Necessary and sufficient conditions for the well e^(−r) − r²e^(−2r) to bind

In the continuum in three dimensions, H = −∇² − g v(r) (ħ = 1, mass ½), with v(r) = e^(−r) − r²e^(−2r). For angular momenta ℓ = 0, 1, 2, 4, 5, 7 and 8, bound the coupling at which the first bound state appears.

Bounds and their coefficients are rounded outwards (lower bounds down, sufficient couplings up). The table of lower bounds and the errors come from the printed numbers.

With t = ln r and λ = ℓ + ½, a sector binds exactly when some w(t), which stands for √r times the radial function, has ∫(w′² + λ²w²) dt < g∫q w² dt, where q = r²v. Hölder's inequality and the sharp Sobolev inequality on the line then require g^p I(p) ≥ C(2λ)^(2p−1), with I(p) = ∫q^p dt and C = p^p Γ(p)²/((p − 1)^(p−1) Γ(2p)) (Glaser–Martin–Grosse–Thirring). p = 1 is Bargmann's condition.

I(1) = ∫ [r e^(−r) − r³e^(−2r)] dr = 1 − 3/8 = 5/8 = 0.625, so g ≥ 16λ/5
I(5/4) = ∫ r^(3/2) (e^(−r) − r²e^(−2r))^(5/4) dr ≈ 0.407168, so g ≥ 5.2910λ^(6/5)
I(3/2) = ∫ r²(e^(−r) − r²e^(−2r))^(3/2) dr ≈ 0.270078, so g ≥ 6.1120λ^(4/3)
I(2) = ∫ [r³e^(−2r) − 2r⁵e^(−3r) + r⁷e^(−4r)] dr = 3/8 − 80/243 + 315/4096 = 122113/995328 ≈ 0.122686, so g ≥ 6.5932λ^(3/2)
I(3) = ∫ [r⁵e^(−3r) − 3r⁷e^(−4r) + 3r⁹e^(−5r) − r¹¹e^(−6r)] dr = 40/243 − 945/4096 + 217728/1953125 − 1925/104976 ≈ 0.0270354, so g ≥ 6.4337λ^(5/3)
I(4) = ∫ [r⁷e^(−4r) − 4r⁹e^(−5r) + 6r¹¹e^(−6r) − 4r¹³e^(−7r) + r¹⁵e^(−8r)] dr ≈ 0.00621409, so g ≥ 6.1114λ^(7/4)
I(6) = ∫ [r¹¹e^(−6r) − 6r¹³e^(−7r) + 15r¹⁵e^(−8r) − 20r¹⁷e^(−9r) + 15r¹⁹e^(−10r) − 6r²¹e^(−11r) + r²³e^(−12r)] dr ≈ 0.000347242, so g ≥ 5.6276λ^(11/6)
p → ∞ is Hardy's bound. q peaks at r ≈ 2.62, where dq/dr = 2r³(r − 2)e^(−2r) − r(r − 2)e^(−r) vanishes, and q ≤ 0.25 gives g ≥ 4λ².

The resulting lower bounds on g are:
ℓ | p = 1 | 5/4 | 3/2 | 2 | 3 | 4 | 6 | ∞
0 | 1.60 | 2.30 | 2.425 | 2.33 | 2.02 | 1.81 | 1.57 | 1.00
1 | 4.80 | 8.60 | 10.4 | 12.11 | 12.64 | 12.42 | 11.83 | 9.00
2 | 8.00 | 15.8 | 20.7 | 26.0 | 29.6 | 30.37 | 30.19 | 25.0
4 | 14.4 | 32.1 | 45.4 | 62.9 | 78.9 | 84.9 | 88.6 | 81.0
5 | 17.6 | 40.9 | 59.3 | 85.0 | 110 | 120 | 128.1 | 121
7 | 24.0 | 59.3 | 89.7 | 135 | 184 | 207 | 226 | 225
8 | 27.2 | 68.9 | 106 | 163 | 227 | 258 | 284 | 289

As v never rises, the s wave also needs √g ∫√v dr ≥ π/2 (Calogero–Cohn), and ∫√v dr ≈ 1.66275 gives g ≥ 0.89. Martin's s-wave condition is g² ∫v dr ∫r²v dr ≥ 1. Here ∫v dr = 1 − 1/4 = 3/4 = 0.75 and ∫r²v dr = 2 − 3/4 = 5/4 = 1.25, so g ≥ 1.03.

Any trial w gives a sufficient coupling, the left side's integral over the right's. Calogero's has a kink at r = R, and the Sobolev optimizers are smooth.
ℓ = 0: √min(r/R, R/r) with R = 1.6 gives 1/0.33904, or 2.95. √sech(ln(r/1.6)) gives (3π/8)/0.479521, or 2.4569.
ℓ = 1: min(r/R, R/r)^(3/2) with R = 1.8 gives 3/0.15763, or 19.1. sech²(3 ln(r/1.7)/4) gives (24/5)/0.375423, or 12.786.
ℓ = 2: min(r/R, R/r)^(5/2) with R = 1.8 gives 5/0.098501, or 50.8. sech³(5 ln(r/1.7)/6) gives (64/7)/0.297320, or 30.76.
ℓ = 4: min(r/R, R/r)^(9/2) with R = 1.8 gives 9/0.055269, or 162.9. sech⁸(9 ln(r/1.8)/16) gives (294912/12155)/0.269790, or 89.94.
ℓ = 5: min(r/R, R/r)^(11/2) with R = 1.6 gives 11/0.045302, or 243. sech⁸(11 ln(r/1.8)/16) gives (32768/1105)/0.225722, or 131.38.
ℓ = 7: min(r/R, R/r)^(15/2) with R = 1.5 gives 15/0.033262, or 451. sech⁸(15 ln(r/1.9)/16) gives (98304/2431)/0.168171, or 240.5.
ℓ = 8: min(r/R, R/r)^(17/2) with R = 1.5 gives 17/0.029362, or 579. sech⁸(17 ln(r/1.9)/16) gives (32768/715)/0.148778, or 308.1.

A validated node count gives the true thresholds, and relative errors are measured from the middle of its interval. The table has them for the better upper bound and for the best finite p above. Its last columns share out the latter's loss, unless that is negligible, between the two inequalities, in the true state (uncertified).
ℓ | between | upper bound's error | p | its error | Hölder's share | Sobolev's
0 | 2.44987 and 2.44988 | 0.29% | 3/2 | 1.0% | 80% | 20%
1 | 12.7569 and 12.7570 | 0.23% | 3 | 0.92% | 82% | 18%
2 | 30.628 and 30.629 | 0.43% | 4 | 0.84% | 70% | 30%
4 | 89.713 and 89.714 | 0.25% | 6 | 1.2% | 54% | 46%
5 | 131.062 and 131.063 | 0.24% | 6 | 2.3% | 46% | 54%
7 | 237.53 and 237.54 | 1.2% | 6 | 4.9% | 40% | 60%
8 | 302.69 and 302.70 | 1.8% | 6 | 6.2% | 39% | 61%